An electron in a layer with an electric field, a magnetic field and Robin walls: local-energy bounds

In effective atomic units, H = −½ d²/dz² + 2z + 0.125(z − 0.5)² acts in the 1D continuum region 0 < z < 2, with ∂ψ/∂z = −½ψ at z = 0 and ∂ψ/∂z = −0.25ψ at z = 2. The electric force is 2, towards the left wall. A magnetic field B = 0.5 lies in the plane of the walls, and the momentum along them centres its parabola at z = 0.5. Bound E, the lowest level, from both sides.

Bounds, including intermediate ones, are rounded outwards (lower ones down, upper ones up). Gaps and shortfalls come from the printed numbers.

Since 0.03125 + 1.875z + 0.125z² ≥ 0.03125, and the lowest level without it is at least −0.148, E ≥ −0.1168.

Put z = 2x and write ψ = f(x). On 0 < x < 1,
  Hf = [−4f″ + (1 + 120x + 16x²)f]/32.
The boundary conditions are f′(0) = −f(0) and f′(1) = −½f(1). If f > 0 inside, E lies between the extremes of the local energy e = Hf/f (Barta).

For f = a₀ + a₁x + a₂x² that means a₀ + a₁ = 0 and a₀ + 3a₁ + 5a₂ = 0, so f = 5 − 5x + 2x². Then e = (−11 + 595x − 518x² + 160x³ + 32x⁴)/(160 − 160x + 64x²), which is least at x = 0 and greatest at x = 1, so −0.06875 ≤ E ≤ 4.03125.

Degree 3 allows:
  f = 15 − 15x − 8x² + 10x³,
  f′ = −15 − 16x + 30x²,
  f″ = −16 + 60x,
  e = (79 + 1545x − 1568x² − 1190x³ + 1072x⁴ + 160x⁵)/(480 − 480x − 256x² + 320x³).
Expand both polynomials in x^j(1 − x)^(5 − j):
j | numerator | denominator | ratio
0 | 79 | 480 | 0.16
1 | 1940 | 1920 | 1.01
2 | 5402 | 2624 | 2.06
3 | 4166 | 1472 | 2.83
4 | 563 | 352 | 1.60
5 | 98 | 64 | 1.53
The denominators are positive, so f has no other zero and e is a weighted mean of the ratios. Rows 0 and 3, rounded outwards, prove 0.16 ≤ E ≤ 2.84. Subdivision sharpens that to 0.16 ≤ E ≤ 2.10, with e least at x = 0.

Degree 5 does better:
  f = 35 − 35x − 110x² + 242x³ − 178x⁴ + 48x⁵,
  f′ = −35 − 220x + 726x² − 712x³ + 240x⁴,
  f″ = −220 + 1452x − 2136x² + 960x³,
  e = (915 − 1643x + 4794x² − 17358x³ + 27102x⁴ − 17440x⁵ + 2912x⁶ + 768x⁷)/(1120 − 1120x − 3520x² + 7744x³ − 5696x⁴ + 1536x⁵).
Expand both polynomials in x^j(1 − x)^(7 − j):
j | numerator | denominator | ratio
0 | 915 | 1120 | 0.817
1 | 4762 | 6720 | 0.709
2 | 14151 | 13280 | 1.066
3 | 13992 | 12544 | 1.115
4 | 4775 | 6880 | 0.694
5 | 2228 | 2432 | 0.916
6 | 423 | 480 | 0.881
7 | 50 | 64 | 0.781
Rows 4 and 3, rounded outwards, prove 0.694 ≤ E ≤ 1.116. Subdivision sharpens that to 0.781 ≤ E ≤ 0.949, with e least at x = 1.

The next level is Δ ≈ 2.99 higher. Polynomials fitted to flatten e about a numerical solution's energy, checked exactly, give:
degree | lower | upper | gap/Δ | seconds
4 | 0.45 | 1.37 | 0.31 | 0.007
6 | 0.816 | 0.884 | 0.023 | 0.009
8 | 0.8389 | 0.8400 | 3.7e-4 | 0.01
10 | 0.83935 | 0.83957 | 7.4e-5 | 0.02
13 | 0.83945832 | 0.83945924 | 3.1e-7 | 0.03

At E ≈ 0.8395 the eigenfunction's series begins 1 − x − 3.23x² + 6.08x³ − 0.425x⁴ − 7.01x⁵, and f/35 begins 1 − x − 3.14x² + 6.91x³ − 5.09x⁴ + 1.37x⁵. The printed f of degree 5 has ⟨z⟩ ≈ 0.3739, against 0.3669 for the eigenfunction (both uncertified). Its bounds are 0.056 Δ apart, while its mean energy is only 1.7e-4 Δ above E (from unrounded values). The comparison bound falls short of the best upper bound by 0.32 Δ (potential's minimum).

Local-energy bounds on the same level as the outer wall moves:
outer wall's z | lower | upper
1.4 | 0.7806 | 0.7807
1.8 | 0.8324 | 0.8325
2 | 0.8394 | 0.8395
2.6 | 0.8433 | 0.8434
Enlarging the cavity from 1.4 to 1.8 raises the level, which couldn't happen with ψ = 0 on that wall.